The mixture A₄B₃C₂ in a one-dimensional trap, with contact forces

Four bosons A of mass 3, three bosons B of mass 4 and two bosons C of mass 1 move in ℝ, each with p²/2m + ½mx² (ħ = ω = 1). A pair at distance r has V = 0.2δ(r) for AA, V = 0.2δ(r) for AB, V = −0.2δ(r) for AC, V = 0.1δ(r) for BB, V = 0.1δ(r) for BC and V = 0 for CC. E is the ground-state energy.

Bounds, including those on the pairs' levels, are rounded outwards (lower ones down, upper ones up). The gap and percentages come from the printed numbers.

The total mass is 12 + 12 + 2 = 26. Post's identity makes H − 1/2 a sum of pair terms ½wp² + ½kr² + V, with k = mm′/26 and w = (m + m′)²/(26mm′). For gδ(r) the lowest level is η√(wk), where 2Γ(¾ − η/2)/Γ(¼ − η/2) = −γ and γ = g/(w³k)^¼.
pair | number | k | w | √(wk) | γ | η | level ≥
AA | 6 | 9/26 | 2/13 | 0.23077 | 1.06145 | 0.90858 | 0.2096
AB | 12 | 6/13 | 49/312 | 0.2692 | 0.9726 | 0.8855 | 0.2383
AC | 8 | 3/26 | 8/39 | 0.15385 | −1.125833 | −0.49675 | −0.0765
BB | 3 | 8/13 | 2/13 | 0.3077 | 0.4596 | 0.7178 | 0.2208
BC | 6 | 2/13 | 25/104 | 0.1923 | 0.4651 | 0.7200 | 0.1384
CC | 1 | 1/26 | 2/13 | 0.07692 | 0 | 0.5000 | 0.0384
So E ≥ 0.5 + 6 × 0.2096 + 12 × 0.2383 − 8 × 0.0765 + 3 × 0.2208 + 6 × 0.1384 + 0.0384 = 5.5364.

The internal kinetic energy of A₄, B₃ and C₂ can be reshared, since any normalized mix of pᵢ − P/N, pⱼ − P′/N′ and two species' relative momentum is conjugate to r, with P and P′ their total momenta. A share s from N bosons of total mass M gives like pairs w = 4s/M, and n unlike pairs √w = Σ√(s(N − 1)²/Mn) + √((M + M′)²/26MM′n). A gives 0.389 (was 6/13) to AA, 0.347 (was 6/13) to AB and 0.264 (was 1/13) to AC; B gives 0.52 (was 6/13) to AB, 0.41 (was 6/13) to BB and 0.07 (was 1/13) to BC; C gives 0.823 (was 6/13) to AC, 0.147 (was 6/13) to BC and 0.03 (was 1/13) to CC (0.10 s to optimize).
pair | w, rounded down | √(wk) | γ | η | level ≥
AA | 0.389 × 1/3 ≥ 0.12966 | 0.21185 | 1.20672 | 0.94338 | 0.1998
AB | [√(0.347 × 1/16) + √(0.52 × 1/36) + √(1/78)]² ≥ 0.14491 | 0.2586 | 1.0331 | 0.9014 | 0.2331
AC | [√(0.264 × 3/32) + √(0.823 × 1/16) + √(49/1248)]² ≥ 0.33903 | 0.1978 | −0.77235 | −0.0939 | −0.0186
BB | 0.41 × 1/3 ≥ 0.13666 | 0.2900 | 0.5023 | 0.7344 | 0.2129
BC | [√(0.07 × 1/18) + √(0.147 × 1/12) + √(49/936)]² ≥ 0.16147 | 0.1576 | 0.6268 | 0.7797 | 0.1228
CC | 0.03 × 2 ≥ 0.060000 | 0.04804 | 0 | 0.5000 | 0.0240
Now E ≥ 0.5 + 6 × 0.1998 + 12 × 0.2331 − 8 × 0.0186 + 3 × 0.2129 + 6 × 0.1228 + 0.0240 = 5.7467.

From above take exp(−½Σar²), with a = 0.22 for AA, 0.28 for AB, 0.2 for AC, 0.52 for BB, 0.1 for BC and 0.043 for CC. A pair has ⟨r²⟩ = (1/2)R and ⟨δ⟩ = 1/√(πR), where R is its resistance in a network of conductances a. Modes within A have stiffness 4 × 0.22 + 3 × 0.28 + 2 × 0.2 = 2.12, within B have stiffness 4 × 0.28 + 3 × 0.52 + 2 × 0.1 = 2.88 and within C have stiffness 4 × 0.2 + 3 × 0.1 + 2 × 0.043 = 1.186. Energies are rounded up.
pair | R | (1/4)a(1/m + 1/m′) | (1/4)kR | ⟨V⟩ | all such pairs
AA | 2/2.12 ≈ 0.9434 | 0.0367 | 0.0817 | 0.1162 | 1.4076
AB | (3/4)/2.12 + (2/3)/2.88 + 1/3.796 ≈ 0.8487 | 0.0409 | 0.0980 | 0.1225 | 3.1368
AC | (3/4)/2.12 + (1/2)/1.186 + 1/2.1091 ≈ 1.249 | 0.0667 | 0.0361 | −0.1009 | 0.0152
BB | 2/2.88 ≈ 0.6944 | 0.0650 | 0.1069 | 0.0678 | 0.7191
BC | (2/3)/2.88 + (1/2)/1.186 + 1/1.684 ≈ 1.247 | 0.0313 | 0.0480 | 0.0506 | 0.7794
CC | 2/1.186 ≈ 1.686 | 0.0215 | 0.0163 | 0 | 0.0378
With the centre of mass, E ≤ 6.5959.

So 5.7467 ≤ E ≤ 6.5959. The gap 0.8492 is 24% of the trial state's Σ|⟨V⟩| = 3.48, and resharing closed 20% of Post's. Gaussians of the unrounded widths overshoot the reshared levels by totals of 0.1948 for AA, 0.3610 for AB, 0.1731 for AC, 0.0330 for BB, 0.0490 for BC and 0.0012 for CC, leaving 0.0371 for the trial state's extra kinetic energy and rounding. Repulsion wins, as E is above the free 4.5.

Changing only AB gives:
V for AB | A's share to AB | Post | reshared | upper
−0.2δ(r) | 0.639 | 1.673 | 2.116 | 3.228
0.1δ(r) | 0.304 | 5.028 | 5.248 | 5.833
0.4δ(r) | 0.446 | 6.153 | 6.365 | 7.982